Seven quantum particles joined as a network of 11 bonds: bounds from springs

Seven distinguishable particles of mass 1 move in the three-dimensional continuum at zero total momentum. They are bonded along 13, 16, 23, 25, 34, 35, 36, 46, 47, 56, 67, and H = Σpᵢ²/2mᵢ + Σ_bonds v(r), with ħ = 1. Bound the ground-state energy E for v = ln r and v = r⁶.

Bounds are rounded outwards (lower ones down, upper ones up), and the constants in their formulas in the safe direction. Percentages come from the printed numbers.

If the kinetic energy is at least Σap², with each p conjugate to its bond, then E is at least the sum of the lowest levels e(a) of ap² + v. The naive split divides each particle's 1/2m equally among its bonds. Any springs kr²/2 on the bonds give a split that wastes nothing: if their ground state has ⟨r²⟩ = (3/2)D on a bond, then a = kD²/2 and p = Σₗ⟨rₗ·r⟩pₗ/⟨r²⟩ (optimized Hall–Post). In the tables D, a and e are rounded down in turn, and sums count each bond of a row. For k = 1 the normal modes' z = ω² solve (z³ − 11z² + 34z − 27)(z³ − 11z² + 36z − 35) = 0, and are 1.23, 1.80, 3.29, 3.52, 5.91, 6.25, so Σω = ΣD ≈ 11.07.
bonds | naive a | D | a
13, 16 | 1/4 + 1/10 = 7/20 | 1.04502 | 0.54603
23, 67 | 1/4 + 1/10 = 7/20 | 1.05487 | 0.55637
25, 47 | 1/4 + 1/6 = 5/12 | 1.09659 | 0.60125
34, 56 | 1/10 + 1/6 = 4/15 | 0.98159 | 0.48175
35, 46 | 1/10 + 1/6 = 4/15 | 0.93679 | 0.43878
36 | 1/10 + 1/10 = 1/5 | 0.84110 | 0.35372

For v = ln r, scaling gives e(a) ≥ 1.04433 + (ln a)/2. The best springs obey k ∝ 1/D, solved by iteration (0.07 s) and rounded.
bond | naive e | e at k = 1 | tuned k | D | a | e
13 (×2) | 0.5194 | 0.7417 | 0.76 | 1.18074 | 0.52977 | 0.7266
23 (×2) | 0.5194 | 0.7511 | 0.74 | 1.21424 | 0.54552 | 0.7413
25 (×2) | 0.6065 | 0.7899 | 0.7 | 1.27707 | 0.57081 | 0.7639
34 (×2) | 0.3834 | 0.6791 | 0.84 | 1.06979 | 0.48066 | 0.6780
35 (×2) | 0.3834 | 0.6324 | 0.88 | 1.02386 | 0.46124 | 0.6574
36 | 0.2396 | 0.5247 | 1 | 0.89727 | 0.40254 | 0.5893
Summing over bonds gives E ≥ 5.0638 (naive), 7.7131 (k = 1) and 7.7237 (tuned k). Parabolas α + 0.551 kr²/2 that touch v lie above it, so envelope theory gives Σα + (3/2)Σω ≤ −0.9874 + 14.8144 × √0.551, and E ≤ 10.0093. A Gaussian with variances sD has ⟨H⟩ ≤ 3.7036/s + 5.5 ln s + 4.6548, so E ≤ 7.9799 at s = 0.673. Write it as exp(−ρ²/4s). Any function of this hyperradius ρ sees at most −0.82303∇² + 11 ln ρ − 10.931 in 18 dimensions, the operator that reproduces those terms, so E ≤ 7.9293.
Thus 7.7237 ≤ E ≤ 7.9293. Relative to ⟨T⟩ = 5.5, the three splits fall short by 52%, 3.9% and 3.7%, and the envelope misses by 38%. Tuning the springs closes 5% of the gap left at k = 1.

For v = r⁶, scaling gives e(a) ≥ 4.33859 a^(3/4). The best springs obey k ∝ D², solved by iteration (0.05 s) and rounded.
bond | naive e | e at k = 1 | tuned k | D | a | e
13 (×2) | 1.974 | 2.7558 | 0.95 | 1.08913 | 0.56344 | 2.8215
23 (×2) | 1.974 | 2.7949 | 0.95 | 1.09148 | 0.56588 | 2.8306
25 (×2) | 2.250 | 2.9623 | 1 | 1.12000 | 0.62720 | 3.0577
34 (×2) | 1.609 | 2.5087 | 0.89 | 1.05273 | 0.49316 | 2.5532
35 (×2) | 1.609 | 2.3390 | 0.81 | 1.00881 | 0.41216 | 2.2317
36 | 1.297 | 1.9899 | 0.69 | 0.92692 | 0.29641 | 1.7428
Summing over bonds gives E ≥ 20.129 (naive), 28.7113 (k = 1) and 28.7322 (tuned k). Parabolas α + 4.11 kr²/2 that touch v lie below it, so envelope theory gives Σα + (3/2)Σω ≥ −10.675 + 15.796 × √4.11, and E ≥ 21.348. A Gaussian with variances sD has ⟨H⟩ ≤ 3.9491/s + 1383.7 s³, so E ≤ 29.982 at s = 0.176. Functions of its hyperradius see at most −0.87758∇² + 0.17471 ρ⁶ in 18 dimensions, so E ≤ 29.619.
Thus 28.7322 ≤ E ≤ 29.619. Relative to the best upper bound, the three splits fall short by 32%, 3.1% and 3.0%, and the envelope misses by 28%. Tuning the springs closes 2% of the gap left at k = 1.